Envelope bounds from Coulomb and oscillator tangents

A particle in three dimensions has H = −∇² + V with V = 2r − 1/(2(r + 4)) (ħ²/2m = 1). E(n, ℓ) is the level with n radial nodes and angular momentum ℓ. Enclose E(0, 1), E(0, 8) and E(2, 1).

Bounds are rounded outwards (lower ones down, upper ones up). Percentage gaps come from the rounded numbers as printed.

Here V′ = 2 + 1/(2(r + 4)²), and
  (r²V′)′ = 4r + 4r/(r + 4)³ ≥ 0
  (V′/r)′ = −2/r² − (3r + 4)/(2r²(r + 4)³) ≤ 0
So V is convex in −1/r and concave in r². It lies above each tangent A − Z/r, with levels A − Z²/(2n + 2ℓ + 2)², and below each tangent B + ω²r², with levels B + ω(4n + 2ℓ + 3).

E(0, 1). The best Coulomb contact solves r³V′ = 8, near r = 1.58. At r = 3/2, Z = r²V′ = 549/121 and A = V + rV′ = 718/121, so E ≥ 718/121 − (549/484)² > 4.64. For the oscillator r³V′ = 25/2 near 1.84. At r = 2, ω² = V′/(2r) = 145/288 and B = V − rV′/2 = 137/72, so E ≤ 137/72 + 5√(145/288) < 5.46.

E(0, 8). The best Coulomb contact solves r³V′ = 162, near r = 4.32. At r = 13/3, Z = r²V′ = 424021/11250 and A = V + rV′ = 32446/1875, so E ≥ 32446/1875 − (424021/202500)² > 12.91. For the oscillator r³V′ = 361/2 near 4.48. At r = 9/2, ω² = V′/(2r) = 580/2601 and B = V − rV′/2 = 1279/289, so E ≤ 1279/289 + 19√(580/2601) < 13.40.

E(2, 1). The best Coulomb contact solves r³V′ = 32, near r = 2.51. At r = 5/2, Z = r²V′ = 2125/169 and A = V + rV′ = 1682/169, so E ≥ 1682/169 − (2125/1352)² > 7.48. For the oscillator r³V′ = 169/2 near 3.48. At r = 7/2, ω² = V′/(2r) = 452/1575 and B = V − rV′/2 = 769/225, so E ≤ 769/225 + 13√(452/1575) < 10.39.

The bounds, and their gap as a share of the state's kinetic energy, are
level | lower | upper | numerical (uncertified) | kinetic energy (uncertified) | gap
E(0, 1) | 4.64 | 5.46 | 5.248 | 1.79 | 46%
E(0, 8) | 12.91 | 13.40 | 13.272 | 4.45 | 11%
E(2, 1) | 7.48 | 10.39 | 9.782 | 3.29 | 88%